Spin conditions in density-matrix bounds: HPC with P–H at 2.1 Å, (6e, 6o)

The model geometry, chosen for the triplet, is Cs, with these bond lengths in Å: C–P 1.65; P–H 1.45. Angle: H–P–C 98°. From there P–H is set to 2.1 Å, the pieces moving rigidly. H is the Coulomb Hamiltonian of 6 electrons in the 6 natural orbitals of a CASSCF/cc-pVDZ solution, averaged equally over ³A′ and ¹A′, with 8 inner orbitals (7 a′, 1 a″) kept full. This finite model is defined by its integrals in double precision, and its lower bounds say nothing about the continuum.

Orbitals (Cs labels; main atomic weights):
1 (a″): π(C–P); P 3p 54%, C 2p 45%
2 (a′): σ(P–H); P 3p 48%, H 1s 34%
3 (a′): on C; C 2p 57%, C 2s 30%
4 (a′): nonbonding; C 2p 58%, H 1s 36%
5 (a″): π*(C–P); C 2p 55%, P 3p 45%
6 (a′): mixed; P 3p 48%, C 2p 28%

The determinant Φ with occupations |221100⟩ and unpaired spins up lies at −378.9113 hartree. E is H's lowest triplet eigenvalue, in millihartree (mEh) from there, and −E will be called the correlation energy. How much does each way of imposing the spin tighten the lower bound, and can the bounds order the triplet and the singlet of this H?

Energy bounds are rounded outwards (lower ones down, upper ones up). The gaps and percentages that follow come from the printed numbers.

⟨H⟩ is linear in the one- and two-electron density matrices (the moments), so its minimum under conditions that every state obeys is a lower bound, here certified in interval arithmetic. The minimizing moments are called the optimum. With annihilators a, occupations n = a†a and their total N, ⟨B†B⟩ ≥ 0 for any linear combination B of monomials aa (D), a†a† (Q) or a†a (G). For aaa (T1) or a†aa (T2), the three-electron terms cancel in ⟨B†B + BB†⟩ ≥ 0. T2′ is ⟨B†B + CC†⟩ ≥ 0, where C is of type a†aa and B adds single annihilators to it.

Full CI (93 ³A′ functions) gives a state Ψ with the leading weights |221100⟩ 0.773, |211101⟩ 0.053, |121110⟩ 0.043, |021120⟩ 0.040, |201102⟩ 0.018, |211200⟩ 0.016 and occupations 1.836, 1.840, 1.008, 1.009, 0.165, 0.142. Ψ proves E ≤ −116.651 and is numerically exact, so a lower bound's gap to that is its own slack. The lowest singlet (¹A′, led by |222000⟩ 0.810, |022020⟩ 0.032) is at most −126.825, the lowest quintet (⁵A′, led by |121110⟩ 0.828, |111111⟩ 0.062) is at most −14.0 and the lowest septet (⁷A′, led by |111111⟩ 1.00) is at most 141.4.

With only ⟨X(N − 6)⟩ = 0, for X = 1 or a†a, every spin is admitted, so the singlet caps the bound at −126.825. ⟨X(S_z − 1)⟩ = 0 admits every S ≥ 1. ⟨S²⟩ = 2 on spin-averaged moments admits mixtures, such as 2/3 singlet and 1/3 quintet (2/3×0 + 1/3×6 = 2). Those trial states give 2/3×(−126.825) + 1/3×(−14.0) ≈ −89.2, which is above E, so this mixture does no harm. One can also fix ⟨S²⟩ together with any S_z of the triplet. In the top component, S_z = 1, which is Ψ's and has 4 ↑ and 2 ↓ electrons, ⟨S₋S₊⟩ = 2 − 1×2 = 0, so ⟨XS₊⟩ = 0 as well.

Lower bounds on E, with gaps over the correlation energy:
imposed | moments | DQG | DQG+T1 | DQG+T1+T2′ | seconds | ⟨S²⟩ at DQG
no spin | 204 | −150.7 (29%) | −135.13 (16%) | −128.11 (9.8%) | 0.08/0.2/0.8 | 0.62
S², averaged | 204 | −139.0 (19%) | −123.50 (5.9%) | −119.21 (2.2%) | 0.09/0.2/0.6 | 2.00
S_z = 1 alone | 500 | −123.39 (5.8%) | −118.603 (1.7%) | −117.223 (0.49%) | 0.4/0.6/3.5 | 2.01
S², S_z = 0 | 500 | −138.6 (19%) | −122.89 (5.3%) | −118.86 (1.9%) | 0.3/0.5/3.0 | 2.00
S², S_z = 1, S₊ | 500 | −123.10 (5.5%) | −118.548 (1.6%) | −117.144 (0.42%) | 0.3/0.7/3.6 | 2.00

The top component closes 71% of the averaged DQG gap. In a true triplet, the projection theorem gives that component's n↑, n↓ = n/2 ± 1/2 ⟨s·S⟩ for an orbital with occupation n and spin s. At the DQG optima (uncertified):
orbital | n↑, n↓ in Ψ | top component | averaged n | averaged ⟨s·S⟩ | implied n↑, n↓
1 | 0.922, 0.913 | 0.919, 0.896 | 1.780 | 0.110 | 0.945, 0.835
2 | 0.954, 0.886 | 0.950, 0.880 | 1.826 | 0.053 | 0.940, 0.887
3 | 0.977, 0.031 | 0.971, 0.046 | 1.145 | 0.894 | 1.020, 0.126
4 | 0.947, 0.062 | 0.946, 0.063 | 0.918 | 0.875 | 0.897, 0.022
5 | 0.102, 0.063 | 0.113, 0.065 | 0.189 | 0.050 | 0.120, 0.070
6 | 0.098, 0.045 | 0.101, 0.049 | 0.142 | 0.017 | 0.080, 0.063
No triplet has n₃↑ = 1.020.

With S_z = 1 alone, the DQG optimum breaks ⟨XS₊⟩ = 0 for X = a†₄↓a₄↑.
term of XS₊ | Ψ | that optimum
a†₁↑a†₄↓a₄↑a₁↓ | −0.012 | −0.008
a†₂↑a†₄↓a₄↑a₂↓ | −0.017 | −0.018
a†₃↑a†₄↓a₄↑a₃↓ | 0.021 | 0.025
n₄↓ − n₄↑n₄↓ | 0.034 | 0.044
a†₄↓a†₅↑a₅↓a₄↑ | −0.004 | 0.001
a†₄↓a†₆↑a₆↓a₄↑ | −0.022 | −0.023
sum | 0.000 | 0.021

Even in the top component, the DQG optimum violates T1, for example on orbitals 1 [π(C–P)], 2 [σ(P–H)], 4 [nonbonding] and 5 [π*(C–P)]. Take B₁ = a₂↓a₁↓a₁↑, B₂ = a₄↓a₁↓a₁↑ and B₃ = a₅↑a₂↓a₁↓ (braces are anticommutators).
rounded mean of | Ψ | DQG
{B₁†, B₁} = n₁↑n₁↓n₂↓ + (1−n₁↑)(1−n₁↓)(1−n₂↓) = 1 − n₁↑ − n₁↓ − n₂↓ + n₁↑n₁↓ + n₁↑n₂↓ + n₁↓n₂↓ | 0.799 | 0.799
{B₂†, B₂} = n₁↑n₁↓n₄↓ + (1−n₁↑)(1−n₁↓)(1−n₄↓) | 0.095 | 0.087
{B₃†, B₃} = n₁↓n₂↓n₅↑ + (1−n₁↓)(1−n₂↓)(1−n₅↑) | 0.022 | 0.014
{B₁†, B₂} = [n₁↑n₁↓ − (1−n₁↑)(1−n₁↓)]a†₂↓a₄↓ = −(1 − n₁↑ − n₁↓)a†₂↓a₄↓ | 0.104 | 0.093
{B₁†, B₃} = [n₁↓n₂↓ − (1−n₁↓)(1−n₂↓)]a†₁↑a₅↑ = −(1 − n₁↓ − n₂↓)a†₁↑a₅↑ | −0.116 | −0.112
{B₂†, B₃} = −[n₁↓ + (1−n₁↓)]a†₁↑a†₄↓a₅↑a₂↓ = −a†₁↑a†₄↓a₅↑a₂↓ | −0.028 | −0.032
For B = B₁ + B₂ + 6B₃, the last column gives ⟨B†B + BB†⟩ = 0.799 + 0.087 + 36×0.014 + 2×0.093 − 12×0.112 − 12×0.032 = −0.152, against 0.166 in Ψ. Alone, this 3×3 block gives E ≥ −123.06, closing 0.6% of the gap.

There too, the DQG optimum violates T2, for example on orbitals 2 [σ(P–H)], 5 [π*(C–P)] and 6 [mixed]. Take B₁ = a†₅↑a₂↓a₂↑ and B₂ = a†₅↑a₆↓a₂↑.
rounded mean of | Ψ | DQG
{B₁†, B₁} = n₂↑n₂↓(1−n₅↑) + (1−n₂↑)(1−n₂↓)n₅↑ = n₅↑ + n₂↑n₂↓ − n₂↑n₅↑ − n₂↓n₅↑ | 0.7921 | 0.8046
{B₂†, B₂} = n₂↑(1−n₅↑)n₆↓ + (1−n₂↑)n₅↑(1−n₆↓) | 0.0158 | 0.0116
{B₁†, B₂} = [n₂↑(1−n₅↑) − (1−n₂↑)n₅↑]a†₂↓a₆↓ = (n₂↑ − n₅↑)a†₂↓a₆↓ | 0.0992 | 0.1047
In the last column the cross term's size exceeds the Cauchy–Schwarz limit √(0.8046×0.0116) = 0.0966. For B = B₁ − 7B₂, ⟨B†B + BB†⟩ = 0.8046 + 49×0.0116 − 14×0.1047 = −0.0928, against 0.1775 in Ψ. Alone, this 2×2 block gains next to nothing.

With averaged moments, the DQG optimum violates T1, for example on orbitals 1 [π(C–P)], 2 [σ(P–H)] and 6 [mixed]. Take B₁ = a₆↑a₂↑a₁↓ and B₂ = a₆↓a₂↑a₁↑.
rounded mean of | averaged Ψ | DQG
{B₁†, B₁} = n₁↓n₂↑n₆↑ + (1−n₁↓)(1−n₂↑)(1−n₆↑) = 1 − n₁↓ − n₂↑ − n₆↑ + n₁↓n₂↑ + n₁↓n₆↑ + n₂↑n₆↑ | 0.032 | 0.004
{B₂†, B₂} = n₁↑n₂↑n₆↓ + (1−n₁↑)(1−n₂↑)(1−n₆↓) | 0.018 | −0.003
{B₁†, B₂} = [n₂↑ + (1−n₂↑)]a†₁↓a†₆↑a₆↓a₁↑ = a†₁↓a†₆↑a₆↓a₁↑ | 0.002 | 0.017
The last column's −0.003 for B₂ is already impossible, and the cross term makes it worse. For B = B₁ − B₂, ⟨B†B + BB†⟩ = 0.004 − 0.003 − 2×0.017 = −0.033, against 0.046 in the averaged Ψ.

The singlet is bounded with averaged moments and ⟨S²⟩ = 0. With the top component's bounds and the two trial energies, that encloses its height above the triplet.
conditions | singlet ≥ | at least | at most
DQG | −144.32 | −144.32 − (−116.651) = −27.669 | −126.825 − (−123.10) = −3.725
DQG+T1 | −132.55 | −132.55 − (−116.651) = −15.899 | −126.825 − (−118.548) = −8.277
DQG+T1+T2′ | −127.798 | −127.798 − (−116.651) = −11.147 | −126.825 − (−117.144) = −9.681
DQG proves that the singlet is the lower of the two in these orbitals, and the last rung pins the splitting to a width of 1.466, or 14% of the trial energies' difference.